Band minimum with anisotropic spin–orbit coupling, in a rectangular lattice with plane group pm

A spin-½ particle in the infinite plane has H = p² + 0.3 p₁σy − 0.15 p₂σx + V, where p₁ and p₂ are the components of −i∇ along ∇x and across it (on the side of ∇y), and

V = 0.3 C₁ + 0.3 C₂ + 0.3 C₃
C₁ = cos y
C₂ = sin y
C₃ = cos x cos y

The coordinates are the phases bᵢ·r of the cell's reciprocal basis, so ∇² = ∂x² + 0.75∂y², with energies in units of ħ²b₁²/2m. Reciprocal vectors G = (h, j) have integer entries, and |G|² = h² + 0.75j². Bound its least energy E₁ over all Bloch vectors.

Bounds are rounded outwards (lower ones down, upper ones up), and squared distances are rounded up. Percentages come from the printed numbers.

Term by term V ≥ −(0.3×1 + 0.3×1 + 0.3×1) = −0.9, and subdividing the cell proves V ≥ v = −0.671. First bound E₀, the least energy of p² + V, whose eigenfunction is positive and so fully symmetric.

function | t = p² | mean square
f₁ = 1 | 0 | 1
f₂ = cos y | 0.75 | 1/2
f₃ = sin y | 0.75 | 1/2
f₄ = cos x | 1 | 1/2
f₅ = cos x cos y | 1.75 | 1/4
f₆ = cos 2y | 3 | 1/2
f₇ = sin 2y | 3 | 1/2
f₈ = cos x cos 2y | 4 | 1/4

C₁f₁ = f₂
C₂f₁ = f₃
C₃f₁ = f₅
Vf₁ = 0.3 f₂ + 0.3 f₃ + 0.3 f₅
C₁f₂ = (1/2) f₁ + (1/2) f₆
C₂f₂ = (1/2) f₇
C₃f₂ = (1/2) f₄ + (1/2) f₈
Vf₂ = 0.15 f₁ + 0.15 f₄ + 0.15 f₆ + 0.15 f₇ + 0.15 f₈

Orthogonal to f₁ and f₂, p² + V ≥ t + v ≥ 0.75 − 0.671 = 0.079. So E = −0.219 is a lower bound if the Schur complement of p² + V − E on f₁ and f₂ is nonnegative. Each other function lowers that by at most the product of its couplings over t + v − E, which leaves [[a, b], [b, c]], with
a = 0.219 − 0.045/0.298 − 0.0225/1.298 ≥ 0.0506
c = 0.4845 − 0.01125/0.548 − 0.0225/2.548 − 0.005625/3.548 ≥ 0.4535
b = 0.15
As a > 0 and ac ≥ b², E₀ ≥ −0.219. From above, f₁ + u f₂ has energy (0.3 u + 0.375 u²)/(1 + 0.5 u²), and u = −0.37 gives E₀ ≤ −0.055. More functions give −0.12082 ≤ E₀ ≤ −0.12081.

Without V the least energy is min [p² − 0.3 |p|] = −0.0225, so E₁ ≥ −0.6935. Multiplying the minimizing spinor plane wave by that eigenfunction gives E₁ ≤ E₀ − 0.0225 ≤ −0.1433. Completing squares, H = (p₁ + 0.15σy)² + (p₂ − 0.075σx)² − 0.028125 + V. A gauge field, even a matrix one, can't bring the kinetic energy below that of the spinor's modulus, so this diamagnetic inequality gives E₁ ≥ E₀ − 0.028125 ≥ −0.1490. Or give a share s of p² to the spin terms and the rest to V, and add the two parts' least energies. These rows include the best of s = 0.1, 0.2, …, 0.9:

s | spin part ≥ | lattice part ≥ | E₁ ≥
0.1 | −0.2250 | −0.1319 | −0.3569
0.3 | −0.0750 | −0.1605 | −0.2355
0.5 | −0.0450 | −0.2031 | −0.2481

V's symmetries, with the spin turned to match, and time reversal leave 1/4 of the zone, a quadrilateral with corners Γ = (0, 0), Y = (0, 1/2), X = (1/2, 0) and S = (1/2, 1/2). Keep 82 spinor waves, and use H ≥ p² − 0.3 |p| − 0.671 on the rest, with |p| ≥ |G| − max |k|, in a Schur complement at energy 0.5, to get a lower matrix. Cut the domain into cells, and let μ be the lower matrix's least eigenvalue at k, which is at most the lowest band there. For any point c, μ − |k − c|² is concave in k, so its least value at the corners bounds the whole cell. With rounded entries, eight triangles give E₁ ≥ −0.1473:

corners | μ there | c | squared distance to c | least difference
Γ, (0, 1/4), (1/8, 1/8) | −0.1240, −0.1162, −0.1399 | (0.09, 0.1) | 0.0156, 0.0250, 0.0017 | −0.1416
Γ, (1/4, 0), (1/8, 1/8) | −0.1240, −0.1357, −0.1399 | (0.15, 0.03) | 0.0232, 0.0107, 0.0074 | −0.1473
(0, 1/4), Y, (1/4, 1/4) | −0.1162, −0.0778, −0.1148 | (0.12, 0.27) | 0.0147, 0.0541, 0.0172 | −0.1320
(1/8, 1/8), (0, 1/4), (1/4, 1/4) | −0.1399, −0.1162, −0.1148 | (0.12, 0.14) | 0.0002, 0.0235, 0.0260 | −0.1408
(1/8, 1/8), (1/4, 0), (1/4, 1/4) | −0.1399, −0.1357, −0.1148 | (0.18, 0.07) | 0.0053, 0.0086, 0.0292 | −0.1452
(1/4, 0), X, (1/4, 1/4) | −0.1357, −0.0286, −0.1148 | (0.25, 0.07) | 0.0037, 0.0662, 0.0243 | −0.1394
(1/4, 1/4), Y, S | −0.1148, −0.0778, 0.0183 | (0.17, 0.33) | 0.0112, 0.0506, 0.1306 | −0.1284
(1/4, 1/4), X, S | −0.1148, −0.0286, 0.0183 | (0.28, 0.22) | 0.0016, 0.0847, 0.1072 | −0.1164

Ritz's value at about (0.148, 0), found by the bisection below, gives E₁ ≤ −0.145507. The slack is the distance to the best upper bound, as a share of E₀ − E₁ ≈ 0.0247. Now bisect the worst cell repeatedly, each half keeping its parent's bound if that is better. Here the corner values and distances aren't rounded.

method | E₁ ≥ | slack | time
diamagnetic | −0.1490 | 14% | –
sharing, s = 0.3 | −0.2355 | 364% | –
two triangles | −0.1743 | 117% | 13 ms
eight triangles | −0.1468 | 5.2% | 83 ms
30 triangles | −0.145510 | 0.012% | 0.3 s

So −0.145510 ≤ E₁ ≤ −0.145507. At Γ the band is at least −0.1240, so the minimum isn't there. The spin terms gain between 1.09 and 1.10 times what they do without V. At other couplings:

spin–orbit terms times | E₀ − E₁ | without V | a near-best k
0.5 | [0.0062, 0.0063] | 0.0056 | (0.07, 0)
1 | [0.0246, 0.0247] | 0.0225 | (0.15, 0)
1.5 | [0.0551, 0.0552] | 0.0506 | (0.22, 0)